Free energy of a mixed-spin Heisenberg cluster of seven sites

Quantum spins a, b, c, d, e, g of size 1 and f of size 1/2 have H = ΣJ S·S′ = a·b + a·e + a·f + b·c + c·d + c·f + d·e + d·f + e·g + f·g. With ħ and Boltzmann's constant 1, bound F = −T ln Z at T = 1.

Bounds are rounded outwards (lower ones down, upper ones up), and the gaps between them come from the printed numbers.

There are 3⁶ × 2 = 1458 states. With X = S(S + 1) = 2 and 3/4, the means mₙ of Hⁿ over them are m₁ = 0, m₂ = ΣJ²XX′/3 = (6×2² + 4×(3/4)×2)/3 = 10 and, with one triangle, cdf, m₃ = (2/3)ΣΠ(JX) − ΣJ³XX′/6 = (2/3)(3) − 30/6 = −3. Exact integer traces give the next ones as 5053/18, −20635/108, 2580227/216, −17194541/1296.

Adding angular momenta, b·(a + c) ≥ −3, e·(a + d + g) ≥ −4, f·(a + g) ≥ −3/2 and (c·d + c·f + d·f) ≥ −2, so H ≥ −21/2. Parallel spins give the ceiling 8.

Z/1458 is the mean over the spectrum of φ(x) = exp(−x), whose derivatives alternate in sign. A Gauss, Radau or Lobatto rule replaces the spectrum by a few weighted nodes with the same first K moments. It fixes none, one or both of those two ends as nodes, and the others are the roots of an orthogonal polynomial. By Hermite's remainder it overestimates Z if it has a node at −21/2, and otherwise underestimates it.
K = 2: Radau gives (40/481) φ(−21/2) + (441/481) φ(20/21) ≈ 3020 + 0.4, so F ≥ −15.298.
   Radau gives (32/37) φ(−5/4) + (5/37) φ(8) ≈ 3.019 + 5×10⁻⁵, so F ≤ −8.389.
K = 3: Lobatto gives 0.04038 φ(−21/2) + 0.8741 φ(−11/37) + 0.08548 φ(8) ≈ 1466.4 + 1.2 + 3×10⁻⁵, so F ≥ −14.577.
   Gauss, from the roots of 10x² + 3x − 100, gives 0.4763 φ((−3 − √4009)/20) + 0.5237 φ((−3 + √4009)/20) ≈ 13.120 + 0.026, so F ≤ −9.860.
K = 4: Radau, from the roots of 17478x² − 28743x − 142412, gives 0.0155143 φ(−21/2) + 0.6011 φ(−2.148) + 0.3834 φ(3.793) ≈ 563.41 + 5.15 + 0.01, so F ≥ −13.628.
   Radau, from the roots of 2538x² + 7235x − 17288, gives 0.30358 φ(−4.399) + 0.65656 φ(1.548) + 0.039857 φ(8) ≈ 24.70 + 0.14 + 1×10⁻⁵, so F ≤ −10.497.
K = 5: Lobatto, from the roots of x² + 1.061x − 7.344, gives 0.008036 φ(−21/2) + 0.4162 φ(−3.292) + 0.5463 φ(2.231) + 0.02945 φ(8) ≈ 291.8 + 11.2 + 0.1 + 1×10⁻⁵, so F ≥ −12.999.
   Gauss, from the roots of x³ + 0.42736x² − 27.944x − 1.2736, gives 0.1698 φ(−5.482) + 0.6420 φ(−0.04555) + 0.1882 φ(5.100) ≈ 40.81 + 0.67 + 0.001, so F ≤ −11.010.
K = 6: Radau, from the roots of x³ − 2.2272x² − 23.579x + 20.356, gives 0.0043304 φ(−21/2) + 0.26933 φ(−4.3206) + 0.6016 φ(0.8230) + 0.1247 φ(5.725) ≈ 157.26 + 20.26 + 0.26 + 0.0004, so F ≥ −12.466.
   Radau, from the roots of x³ + 4.4392x² − 16.507x − 28.601, gives 0.096497 φ(−6.3327) + 0.5247 φ(−1.380) + 0.3587 φ(3.273) + 0.02013 φ(8) ≈ 54.30 + 2.09 + 0.01 + 7×10⁻⁶, so F ≤ −11.317.

Twenty traces took 1 s. Gaps are relative to −T ln 1458 − F, which is 4.37 at the last row's midpoint, and some odd K are skipped.
K | F ≥ | F ≤ | gap
6 | −12.466 | −11.317 | 26%
7 | −12.072 | −11.484 | 13%
8 | −11.861 | −11.585 | 6.3%
9 | −11.736 | −11.626 | 2.5%
10 | −11.691 | −11.648 | 0.98%
12 | −11.6620 | −11.6575 | 0.10%
14 | −11.65890 | −11.65856 | 0.0078%
16 | −11.658665 | −11.658644 | 0.00048%
17 | −11.6586525 | −11.6586483 | 9.6×10⁻⁵%
For the lower bound at K = 6, the bond-by-bond floor −16 gives −15.146, and the floor −9.24 from a certified diagonalization gives −12.065.

The susceptibility has χT = tr M²e^(−H/T)/Z, with M = ΣSᶻ. The same rules bound that trace, on the spectrum weighted by M², and it is divided by the opposite bound on Z. The mean of M² over all states is ΣX/3 = 17/4, that of M²H is (2/9)ΣJXX′ = 20/3, and higher powers of H give 2875/54, 21187/108, 1107641/648, 33056105/3888. With K = 12:
T | F ≥ | F ≤ | χT ≥ | χT ≤
4 | −30.405 | −30.404 | 2.891 | 2.892
2 | −17.048 | −17.047 | 2.036 | 2.037
1 | −11.662 | −11.657 | 1.20 | 1.23
1/2 | −10.14 | −9.90 | 0.43 | 1.52
1/4 | −10.23 | −9.25 | 0.005 | no useful bound